Ising model on the sodalite net, with J₁, W₁, W₂ and h

The infinite sodalite net has sites (2,1,0), (1,2,0), (2,0,1), (0,2,1), (1,0,2), (0,1,2), repeated with periods (2,2,2), (2,−2,2) and (−2,2,2), with metric R² = x² + y² + z². Each site has a spin σ = ±1, and H = Σ J σᵢσⱼ + Σ W σᵢσⱼσₖ − Σ h σᵢ, counting each pair once, with couplings labelled by symmetry class. W₁ acts on every image of the right triangle (2,−1,0), (2,1,0), (2,0,1) (2 per site). W₂ acts on every image of the triangle (2,1,0), (1,2,0), (2,0,1) (4 per site).

class | R² | example | pairs per site
1 | 2 | (2,1,0) to (1,2,0) | 2

Bound the ground-state energy per site, E₀, for (J₁, W₁, W₂, h) = (6, 2, −1, 22), (5, 1, 1, 3) and (3, 1, 1, 28).

With spatial averages M = ⟨σ⟩, C = ⟨σᵢσⱼ⟩ and T = ⟨σᵢσⱼσₖ⟩, the energy per site is E = 2J₁C₁ + 2W₁T₁ + 4W₂T₂ − hM. An inequality that holds in every state of a small cluster can be averaged over all the cluster's symmetry images. That makes it a linear constraint on these moments in any configuration, periodic or not. Below, a, b, c, … are the values on a cluster's sites, in order, and brackets give the classes of their pairs. Each step adds a constraint that the last optimum violates, and minimizes E again. The steps were picked from a wider search, with the final certificate known.

For (6, 2, −1, 22), E = −22M + 12C₁ + 4T₁ − 4T₂. Term by term, E ≥ −42 at the moments (M, C₁, T₁, T₂) = (1, −1, −1, 1).
On the pair a (2,1,0), b (1,2,0) [in class 1], L₁ = ⟨(1−a)(1−b)⟩ = 1 − 2M + C₁ ≥ 0. It was −2 at the last optimum; now linear programming gives E ≥ −20 at (0, −1, −1, 1).
On the triangle a (2,1,0), b (1,2,0), c (2,0,1), add these lines, whose means follow the arrows:
  −(b + c) → −2M
  ab + ac → 2C₁
  −2abc → −2T₂
Over 2³ states the least sum is −2, so L₂ = 1 − M + C₁ − T₂ ≥ 0. It was −1; now E ≥ −18 at (1, 1, −1, 1).
On (2,−1,0), (2,1,0), (2,0,1), add:
  −(a + b) → −2M
  −(ac + bc) → −2C₁
  2abc → 2T₁
Over 2³ states the least sum is −2, so L₃ = 1 − M − C₁ + T₁ ≥ 0. It was −2; now E ≥ −50/3 at (1/3, −1/3, −1, 1/3).
On the tetrahedron a (2,0,−1), b (2,1,0), c (1,2,0), d (2,0,1), add:
  −(a + d) − 2(b + c) → −6M
  2bc + ab + bd → 4C₁
  2abd → 2T₁
  −2(abc + bcd) → −4T₂
Over 2⁴ states the least sum is −4, so L₄ = 2 − 3M + 2C₁ + T₁ − 2T₂ ≥ 0. It was −4/3; now E ≥ −14 at (1/3, −1/3, −1, −1/3).
On the square a (2,0,−1), b (2,−1,0), c (2,1,0), d (2,0,1), add:
  ab + ac + bd + cd → 4C₁
  2(abc + abd + acd + bcd) → 8T₁
Over 2⁴ states the least sum is −4, so L₅ = 1 + C₁ + 2T₁ ≥ 0. It was −4/3; now E ≥ −13 at (1/2, 0, −1/2, 0).
The certificate is E + 13 = (31/4)L₁ + (1/2)L₃ + 2L₄ + (3/4)L₅, in which no term is negative. From above, a search of periodic cells suggests σ = −1 only at (1,2,0), (0,1,2), (2,0,3), with periods (4,0,0), (0,4,0), (0,0,4) (12-site cell). Per cell 12 of 24 pairs are antiparallel, which matches the optimum, so E₀ = −13.
Relative to the ordering energy (a uniformly random configuration’s energy minus this one’s), 13, the gap went 223%, 54%, 38%, 28%, 7.7%, 0, and dropping one constraint reopens it to 100% (L₁), 7.7% (L₃), 15% (L₄) or 7.7% (L₅). For general couplings the multipliers are (4J₁ − 2W₁ + 24W₂ + 3h)/8 on L₁, (2W₁ + h − 4J₁)/4 on L₃, −2W₂ on L₄ and (4J₁ + 6W₁ + 8W₂ − h)/8 on L₅. Varying h alone, the proof holds for 20 ≤ h ≤ 28. Below 20 the structure is beaten by σ = −1 only at (1,2,0), (3,2,0), (2,0,1), (0,1,2), (0,3,2), (2,0,3), with periods (4,0,0), (0,4,0), (0,0,4) (12-site cell), with moments (0, −1, 0, 0). Above 28 it is beaten by σ = +1 everywhere, with moments (1, 1, 1, 1).

For (5, 1, 1, 3), E = −3M + 10C₁ + 2T₁ + 4T₂. With L₁ to L₅, E ≥ −14 at (0, −1, 0, −1).
On the sites of L₂, add:
  b + c → 2M
  ab + ac → 2C₁
  2abc → 2T₂
Over 2³ states the least sum is −2, so L₆ = 1 + M + C₁ + T₂ ≥ 0. It was −1; now E ≥ −10 at (0, −1, 0, 0).
The certificate is E + 10 = (7/2)L₁ + L₅ + 4L₆ + (3/2)(1 + C₁). Take σ = −1 only at (1,2,0), (3,2,0), (2,0,1), (0,1,2), (0,3,2), (2,0,3), with periods (4,0,0), (0,4,0), (0,0,4) (12-site cell). Per cell 24 of 24 pairs are antiparallel, which matches the optimum, so E₀ = −10.
Relative to the ordering energy, 10, the gap went 40%, 0, and dropping one constraint reopens it to 50% (L₁), 13% (L₅) or 40% (L₆). As T₁ = (1/2)L₅ − (1/2)(1 + C₁), any configuration within ε of E₀ has −(1/3)ε ≤ T₁ ≤ (1/2)ε.

For (3, 1, 1, 28), E = −28M + 6C₁ + 2T₁ + 4T₂. With L₁ to L₆, E ≥ −24 at (1, 1, 1, −1).
On the sites of L₂, add:
  −(b + c) → −2M
  −(ab + ac) → −2C₁
  2abc → 2T₂
Over 2³ states the least sum is −2, so L₇ = 1 − M − C₁ + T₂ ≥ 0. It was −2; now E ≥ −17 at (1/2, 0, −1/2, −1/2).
On a (2,0,−1), b (2,1,0), c (1,2,0), d (3,2,0), e (2,0,1), add:
  −(a + c + d + e) − 4b → −8M
  −(ab + bc + bd + be) → −4C₁
  2(abe + bcd) → 4T₁
  2(abc + abd + bce + bde) → 8T₂
Over 2⁵ states the least sum is −8, so L₈ = 2 − 2M − C₁ + T₁ + 2T₂ ≥ 0. It was −1/2; now E ≥ −84/5 at (3/5, 1/5, −1/5, −1/5).
The certificate is E + 84/5 = (56/5)L₁ + (8/5)L₃ + (16/5)L₇ + (2/5)L₈. Take σ = −1 only at (0,1,−2), (1,4,−2), (0,−2,−1), (−2,1,0), (2,1,0), (2,7,0), (0,−3,2), (0,1,2), (3,4,2), (0,5,2), (2,1,4), (0,−2,5), (0,1,6), with periods (4,0,−4), (2,6,6), (2,−6,6) (72-site cell). Per cell 52 of 144 pairs are antiparallel, and the moments are (23/36, 5/18, −1/12, −1/12), so −84/5 ≤ E₀ ≤ −301/18. The gap, (2/5)·(7/36) = 7/90, comes from L₈ = 7/36. The search did not close it.
Relative to the ordering energy, 301/18, the gap went 44%, 1.7%, 0.47%, and dropping one constraint widens it to 115% (L₁), 5.9% (L₃), 20% (L₇) or 1.7% (L₈). The simpler choice of σ = −1 only at (2,0,1), with periods (2,2,2), (2,−2,2), (−2,2,2) (6-site cell) has moments (2/3, 1/3, 0, 0), so the certificate's nonzero term is L₈ = 1/3, and it lies (2/5)·(1/3) = 2/15 above the lower bound.

The searches whose results were kept took 2 s.